Bounds on the magnetization curve of the spin-1/2 Heisenberg antiferromagnet on the line graph of the CdSO₄ net, J = (1, 1, 1/3)

Spins 1/2 sit on the infinite line graph of the CdSO₄ net (a site on each of its bonds, with two sites joined if those bonds meet). Its 3D cell has four sites (A1, A2, B1, B2), and B1(−1,0,0) is B1 shifted by (−1,0,0) cells. Each cell's twelve bonds form three symmetry classes:
class 1, J₁ = 1: A1–B1, A1–B1(−1,0,0), A1–B2(0,0,−1), A1–B2(−1,0,−1), A2–B1, A2–B1(0,1,0), A2–B2, A2–B2(0,1,0) (making a connected net)
class 2, J₂ = 1: A1–A1(1,0,0), A2–A2(0,1,0) (making chains)
class 3, J₃ = 1/3: B1–B2, B1–B2(0,0,−1) (making chains)
H = Σ J Sᵢ·Sⱼ − h Σ Sᶻᵢ counts each bond once, with ħ = 1. Bound the ground-state energy per site e at every h ≥ 0, and the field h* at which all spins become polarized.

Decimal bounds and ranges are rounded outwards (lower ends down, upper ends up). Gaps and the trial energy's size come from the rounded bounds.

Let c₁, c₂, c₃ be the mean of ⟨S·S⟩ over each class, and m that of ⟨Sᶻ⟩, which by site letter is m = (1/2)m(A) + (1/2)m(B). Then e = 2c₁ + (1/2)c₂ + (1/6)c₃ − hm. A piece with total spin T has Tᶻ ≤ T, so any rising line under its levels, plotted against T, is an operator inequality in Tᶻ. Averaged over the piece's symmetry copies, it holds for these means in any state. S₁, S₂, … are a piece's spins as listed, and a sum of spins shares its letter with its quantum number.

The bond A1–B1 has levels −3/4, 1/4 at T = 0, 1, so c₁ ≥ max[−3/4, m(A) + m(B) − 3/4].
The bond A1–A1(1,0,0) likewise gives c₂ ≥ max[−3/4, 2m(A) − 3/4].
The bond B1–B2 likewise gives c₃ ≥ max[−3/4, 2m(B) − 3/4].
(a) On the tetrahedron {A2, B1, B2, A2(0,−1,0)}, T = S₁+S₂+S₃+S₄ gives S₁·S₂ + S₁·S₃ + S₁·S₄ + S₂·S₃ + S₂·S₄ + S₃·S₄ = (1/2)T(T+1) − 3/2. Its lowest level for each T is −3/2, −1/2, 3/2 at T = 0, 1, 2, and Tᶻ averages to 2m(A) + 2m(B). So
  4c₁ + c₂ + c₃ ≥ max[−3/2, 2m(A) + 2m(B) − 3/2, 4m(A) + 4m(B) − 5/2].
(b) On the bow tie {B1, A1, A1(1,0,0), A2, A2(0,−1,0)}, K = S₂+S₃, L = S₄+S₅, M = K+L and T = S₁+M give 2S₁·M + S₄·S₅ + S₂·S₃ = T(T+1) − M(M+1) + (1/2)L(L+1) + (1/2)K(K+1) − 9/4. Its lowest level for each T is −5/2, −5/2, 5/2 at T = 1/2, 3/2, 5/2, and Tᶻ averages to 4m(A) + m(B). So
  8c₁ + 2c₂ ≥ max[−5/2, 20m(A) + 5m(B) − 10].

Minimizing e under these, with c₁ ≤ 1/4, c₂ ≤ 1/4, c₃ ≤ 1/4, |m(A)| ≤ 1/2 and |m(B)| ≤ 1/2, gives a broken line:
h | optimal c₁, c₂, c₃ | optimal m(A), m(B) | e ≥
0 to 2/3 | −1/8, −3/4, −1/4 | −1/4, 1/4 | −2/3
2/3 to 2 | −1/8, −3/4, 1/4 | −1/4, 1/2 | −7/12 − (1/8)h
2 to 4 | −1/5, 1/20, 1/4 | 2/5, 1/10 | −1/3 − (1/4)h
above 4 | 1/4, 1/4, 1/4 | 1/2, 1/2 | 2/3 − (1/2)h
As e is concave in h, and its slope is at least −1/2, only the corners need proof, each by a positive combination of the inequalities:
  h = 0: e = (1/6)(4c₁ + c₂ + c₃) + (1/3)(4c₁ + c₂) ≥ −1/4 − 5/12 = −2/3
  h = 2/3: e = (1/6)(4c₁ + c₂ + c₃ − 2m(A) − 2m(B)) + (1/3)(4c₁ + c₂) ≥ −1/4 − 5/12 = −2/3
  h = 2: e = (1/3)(−c₃) + (1/2)(4c₁ + c₂ + c₃ − 2m(A) − 2m(B)) ≥ −1/12 − 3/4 = −5/6
  h = 4: e = (1/3)(−c₃) + (1/2)(4c₁ + c₂ + c₃ − 4m(A) − 4m(B)) ≥ −1/12 − 5/4 = −4/3

Trial states give upper bounds. In the cone state the spins have azimuth 0° at A1, 0° at A2, 180° at B1, 180° at B2 in every cell, and one polar angle θ. So e ≤ −(1/3) sin²θ + (2/3) cos²θ − (1/2)h cos θ, which is least at cos θ = (1/4)h, up to 1.
State 1 has A1 and A2 down and the rest up: c₁ = −1/4, c₂ = 1/4, c₃ = 1/4 and m = 0, so e ≤ −1/3.
State 2 has all spins up: c₁ = 1/4, c₂ = 1/4, c₃ = 1/4 and m = 1/2, so e ≤ 2/3 − (1/2)h.

The pieces are added one at a time below. Gaps are relative to 0.333, the size of the trial energy at h = 0. The last column is what the inequalities allow once e is at most the trial energy, before that is rounded.
h | e ≥ from bonds | with (a) | with (b) | e ≤ | gap | m over its saturated value
0 | −2.000 | −0.834 | −0.667 | −0.333 (state 1) | 100% | ≤ 0.50
1 | −2.000 | −0.834 | −0.709 | −0.395 (cone) | 94% | ≤ 0.63
2 | −2.000 | −0.834 | −0.834 | −0.583 (cone) | 75% | ≤ 0.75
3 | −2.000 | −1.084 | −1.084 | −0.895 (cone) | 57% | 0.19 to 0.88

Above h = 4 the lower bound equals the polarized state's energy, so h* ≤ 4. The cone is lower than that state up to h = 4. So h* = 4 exactly.